A renormalized lower bound for the cluster–Ising chain

Each site n ∈ ℤ has a spin ½, with Pauli matrices Xₙ, Yₙ, Zₙ, and

H = Σₙ [−XₙZₙ₊₁Xₙ₊₂ + 0.5 YₙYₙ₊₁].

Bound the ground-state energy per site, e, by consistent marginals that a matrix-product tensor compresses.

Bounds are rounded outwards (lower ones down, upper ones up). Gaps come from the printed numbers.

Take the matrix-product state with A(↑) = [[3, 0], [0, −3]] and A(↓) = [[2, 2], [−2, 2]]. On the entries 11, 12, 22 of a symmetric M, its transfer map M → ΣAMAᵀ is [[13, 8, 4], [−4, −9, 4], [4, −8, 13]], with leading eigenvalue 17. Contracting with the fixed point [[0.500, 0], [0, 0.500]] (shown rounded) on both sides gives ⟨XₙZₙ₊₁Xₙ₊₂⟩ = 0.9965 and ⟨YₙYₙ₊₁⟩ = 0.0000, so e ≤ −0.9965. Bond dimension χ = 48 gives e ≤ −1.06354. The best product state found has −0.50000, which puts the correlation energy at about 0.56354. Gaps to −1.06354, in brackets below, are fractions of that.

Minimizing the energy over density matrices of a window whose left and right marginals agree gives e ≥ −1.50001 on 3 sites (77%), −1.119 on 4 (9.8%), −1.119 on 5 (9.8%), −1.119 on 6 (9.8%), −1.078 on 7 (2.6%) and −1.078 on 8 (2.6%), the last in 9 s.

Beyond six sites, keep only ω = (1⊗W⊗1)ρ(1⊗W⊗1)ᵀ, of side 4χ², where W sends the inner spins to the product of their matrices: ↑↑ → [[9, 0], [0, 9]], ↑↓ → [[6, 6], [6, −6]], ↓↑ → [[6, −6], [−6, −6]], ↓↓ → [[0, 8], [−8, 0]], and so on. If R and L multiply in one more spin's matrix on the right and on the left, the next length's ω′ ⪰ 0 has tr_right ω′ = (1⊗R)ω(1⊗R)ᵀ and tr_left ω′ = (L⊗1)ω(L⊗1)ᵀ. The state is also averaged over the rotation by π about z, which the six-site ρ must respect. The true state meets all these conditions whatever the tensor, so each entry below is a lower bound on e. A column ends when it stalls, closes the gap or grows costly.

sites | side of ρ | the tensor above | a χ = 3 tensor with energy −1.025 | a χ = 4 tensor with energy −1.0624
8 | 256 | −1.078 (2.6%), 0.1 s | −1.078 (2.6%), 0.3 s | −1.078 (2.6%), 3 s
12 | 4096 | −1.078 (2.6%), 0.2 s | −1.0693 (1.0%), 1 s | −1.0679 (0.77%), 13 s
16 | 65536 | not run | −1.0682 (0.83%), 2 s | −1.0647 (0.21%), 25 s
24 | 2²⁴ | not run | −1.0682 (0.83%), 4 s | −1.06443 (0.16%), 46 s

Compression leaves a gap of 0.00089 at best in this table, 16 times smaller than the 0.01446 of eight full sites. A random χ = 2 tensor gives −1.085 (3.8%) on 12 sites. Altogether −1.06443 ≤ e ≤ −1.06354. The lower bound comes from the table's entry for 24 sites and χ = 4, and the upper from the state with χ = 48, by separate certificates that are not printed.

uncertified mean | optimum on 24 sites, χ = 4 | a trial state of large χ
XₙZₙ₊₁Xₙ₊₂ | 0.9316 | 0.9342
YₙYₙ₊₁ | −0.2657 | −0.2587